Where Temple's bound loses for ¹A′, ³A′ and ³A″ in BLiH⁷⁺ (equilateral triangle, R = 0.8 bohr)

Two electrons move in the continuum around fixed nuclei: B, Li and H form an equilateral triangle of side R, where R = 0.8. In atomic units Ĥ = h₁ + h₂ + 1/r₁₂, with h = −∇²/2 − 5/r_B − 3/r_Li − 1/r_H. Energies omit the nuclear repulsion, 3/0.8 + 5/0.8 + 15/0.8 = 28.75. The point group is Cs, with B at (0.32, 0, 0), Li at (−0.46, 0.19, 0) and H at (−0.23, −0.58, 0). In each of the sectors ¹A′ (totally symmetric), ³A′ and ³A″ (transforming like z), the levels are E₀ ≤ E₁ ≤ …, with each multiplet counted once. How is a trial function's residual spread over kinetic energy, and what does weighting it gain?

Bounds are rounded outwards (lower ones and ρ down, upper ones up), and gaps and percentages come from the printed numbers. Gaps, w and w·m are rounded up, and shares of ‖r‖² down.

Certified lower bounds on the levels of h include −17.687 (1a′), −11.242 (2a′), −7.823 (3a′), −7.260 (1a″), −6.173 (4a′), −4.464 (2a″) and −4.083 (3a″). Their sums bound the levels of Ĥ, as the repulsion is positive. Bazley's projection, 1/r₁₂ ≥ (Q r₁₂ Q)⁻¹ with Q spanned by the pairs of 39 orbitals, restores part of it:

sector | some low configurations without repulsion | Bazley's E₀ ≥ | Bazley's E₁ ≥
¹A′ | (1a′)² −35.374, 1a′ 2a′ −28.929, 1a′ 3a′ −25.510 | −32.762 | −27.335
³A′ | 1a′ 2a′ −28.929, 1a′ 3a′ −25.510, 1a′ 4a′ −23.860 | −27.681 | −24.281
³A″ | 1a′ 1a″ −24.947, 1a′ 2a″ −22.151, 1a′ 3a″ −21.770 | −23.716 | −21.286

For a normalized ψ of K symmetrized correlated Gaussians, λ = ⟨Ĥ⟩ is an upper bound and r = (Ĥ − λ)ψ is the residual. If λ < ρ ≤ E₁, then (Ĥ − E₀)(Ĥ − ρ) ≥ 0, which gives Temple's E₀ ≥ λ − ‖r‖²/(ρ − λ). Even with half its kinetic energy, h is certified to stay above −32. So with T the electrons' kinetic energy and any s > 0, Ĥ + c ≥ (T + s)/2 for c = 64 + s/2. Dividing the product by Ĥ + c discounts the residual's short wavelengths, and gives the weighted bound E₀ ≥ λ − μ(ρ + c)/(ρ − λ) for a certified μ ≥ 2⟨r|(T + s)⁻¹|r⟩. Both norms are rounded up far enough to cover the rounding of λ.

Both norms come from m(t) = ⟨r|exp(−tT)|r⟩, in which kinetic energies above about 1/t are damped: ‖r‖² = m(0), and μ must be at least 2∫exp(−st)m(t)dt over t > 0. That integrand is convex, so trapezoids overestimate it, and any μ ≥ Σ w·m will do. The weight w is exp(−st) times the lengths of the intervals beside t, with 2/s for the unbounded one. Each sector's first table has m for several bases, and that sum for the largest, all rounded up. Its second compares some smaller bases' gaps with their error, estimated by the height δ of their λ above the best one.

¹A′ has ρ = −27.335, s = 20 and c = 74:

t | m, K = 16 | m, K = 64 | m, K = 256 | w | w·m
0 | 78.3 | 13.2 | 2.54 | 2.00×10⁻⁷ | 5.08×10⁻⁷
2×10⁻⁷ | not computed | not computed | 0.161 | 1.00×10⁻⁶ | 1.61×10⁻⁷
1×10⁻⁶ | not computed | not computed | 0.0486 | 4.80×10⁻⁶ | 2.34×10⁻⁷
5×10⁻⁶ | not computed | 1.38 | 0.0144 | 1.90×10⁻⁵ | 2.74×10⁻⁷
2×10⁻⁵ | 30.8 | 0.639 | 0.00514 | 9.50×10⁻⁵ | 4.89×10⁻⁷
0.0001 | 10.9 | 0.202 | 0.00170 | 0.000480 | 8.16×10⁻⁷
0.0005 | 3.34 | 0.0509 | 0.000601 | 0.00189 | 1.14×10⁻⁶
0.002 | 1.05 | 0.0151 | 0.000212 | 0.00913 | 1.94×10⁻⁶
0.01 | 0.207 | 0.00358 | 4.31×10⁻⁵ | 0.0393 | 1.70×10⁻⁶
0.05 | 0.0300 | 0.000423 | 4.39×10⁻⁶ | 0.0516 | 2.27×10⁻⁷

The sum is at most 7.49×10⁻⁶. With μ = 7.49×10⁻⁶ and λ = −32.4724832 the gap is 7.49×10⁻⁶·46.665/5.1374832 ≤ 0.0000681, against Temple's 2.54/5.1374832 ≤ 0.495. So E₀ ∈ [−32.4725513, −32.4724832].

K | λ | δ | ‖r‖² | μ | Temple gap/δ | weighted gap/δ
4 | −32.186 | 0.286 | 198 | 0.470 | 143 | 16
8 | −32.405 | 0.0675 | 105 | 0.128 | 307 | 17
16 | −32.456 | 0.0165 | 78.3 | 0.0354 | 927 | 20
32 | −32.4704 | 0.00208 | 34.1 | 0.00517 | 3192 | 23
64 | −32.47223 | 0.000253 | 13.2 | 0.000646 | 10156 | 23

³A′ has ρ = −24.281, s = 20 and c = 74:

t | m, K = 16 | m, K = 64 | m, K = 256 | w | w·m
0 | 67.3 | 14.9 | 2.44 | 1.00×10⁻⁶ | 2.44×10⁻⁶
1×10⁻⁶ | not computed | not computed | 0.108 | 5.00×10⁻⁶ | 5.40×10⁻⁷
5×10⁻⁶ | not computed | 2.48 | 0.0270 | 1.90×10⁻⁵ | 5.13×10⁻⁷
2×10⁻⁵ | not computed | 0.852 | 0.00943 | 9.50×10⁻⁵ | 8.96×10⁻⁷
0.0001 | 13.9 | 0.291 | 0.00354 | 0.000480 | 1.70×10⁻⁶
0.0005 | 4.67 | 0.0964 | 0.00140 | 0.00189 | 2.65×10⁻⁶
0.002 | 1.53 | 0.0291 | 0.000547 | 0.00913 | 5.00×10⁻⁶
0.01 | 0.334 | 0.00675 | 0.000118 | 0.0393 | 4.64×10⁻⁶
0.05 | 0.0443 | 0.000901 | 1.24×10⁻⁵ | 0.0516 | 6.40×10⁻⁷

The sum is at most 1.91×10⁻⁵. With μ = 1.91×10⁻⁵ and λ = −27.622360 the gap is 1.91×10⁻⁵·49.719/3.341360 ≤ 0.000285, against Temple's 2.44/3.341360 ≤ 0.731. So E₀ ∈ [−27.622645, −27.622360].

K | λ | δ | ‖r‖² | μ | Temple gap/δ | weighted gap/δ
1 | −25.081 | 2.54 | 231 | 3.57 | 114 | 87
2 | −26.610 | 1.01 | 222 | 1.44 | 94 | 30
4 | −27.317 | 0.305 | 160 | 0.450 | 173 | 24
8 | −27.521 | 0.101 | 105 | 0.158 | 321 | 24
16 | −27.596 | 0.0264 | 67.3 | 0.0517 | 769 | 29

³A″ has ρ = −21.286, s = 20 and c = 74:

t | m, K = 16 | m, K = 64 | m, K = 256 | w | w·m
0 | 40.4 | 9.15 | 3.38 | 1.00×10⁻⁶ | 3.38×10⁻⁶
1×10⁻⁶ | not computed | not computed | 0.166 | 5.00×10⁻⁶ | 8.30×10⁻⁷
5×10⁻⁶ | not computed | 0.999 | 0.0515 | 1.90×10⁻⁵ | 9.79×10⁻⁷
2×10⁻⁵ | 14.0 | 0.462 | 0.0228 | 9.50×10⁻⁵ | 2.17×10⁻⁶
0.0001 | 4.18 | 0.191 | 0.00846 | 0.000480 | 4.07×10⁻⁶
0.0005 | 1.46 | 0.0694 | 0.00324 | 0.00189 | 6.13×10⁻⁶
0.002 | 0.614 | 0.0272 | 0.00149 | 0.00913 | 1.37×10⁻⁵
0.01 | 0.186 | 0.00749 | 0.000473 | 0.0393 | 1.86×10⁻⁵
0.05 | 0.0331 | 0.00113 | 7.21×10⁻⁵ | 0.0516 | 3.73×10⁻⁶

The sum is at most 5.36×10⁻⁵. With μ = 5.37×10⁻⁵ and λ = −23.66634 the gap is 5.37×10⁻⁵·52.714/2.38034 ≤ 0.00119, against Temple's 3.38/2.38034 ≤ 1.42. So E₀ ∈ [−23.66753, −23.66634].

K | λ | δ | ‖r‖² | μ | Temple gap/δ | weighted gap/δ
1 | −21.617 | 2.05 | 167 | 2.73 | 246 | 212
2 | −23.079 | 0.587 | 171 | 0.847 | 162 | 42
4 | −23.460 | 0.206 | 122 | 0.277 | 272 | 33
8 | −23.609 | 0.0573 | 75.9 | 0.0959 | 570 | 38
16 | −23.653 | 0.0133 | 40.4 | 0.0216 | 1283 | 36

At most 2.72 m(t) of ‖r‖² can lie at kinetic energies T < 1/t, so the rest lies higher. That share is shown for the largest basis, using a lower bound on its ‖r‖². The table also gives the factors by which the error and the two norms fall as K grows, and the enclosure's width relative to the ionization energy (the ion's ground energy, from a separate trial function, less this level's upper bound: −17.660 + 32.472 = 14.812 for ¹A′, −17.660 + 27.622 = 9.962 for ³A′, −17.660 + 23.666 = 6.006 for ³A″).

sector | share of ‖r‖² | K | δ falls by | μ by | ‖r‖² by | width | seconds for the largest basis
¹A′ | 1 − 2.72·0.161/2.53 ≥ 82% at T > 5000000 | 16 → 64 | 65 | 55 | 5.9 | 0.00046% | 57
³A′ | 1 − 2.72·0.108/2.43 ≥ 87% at T > 1000000 | 4 → 16 | 12 | 8.7 | 2.4 | 0.0029% | 44
³A″ | 1 − 2.72·0.166/3.37 ≥ 86% at T > 1000000 | 4 → 16 | 15 | 13 | 3.0 | 0.020% | 68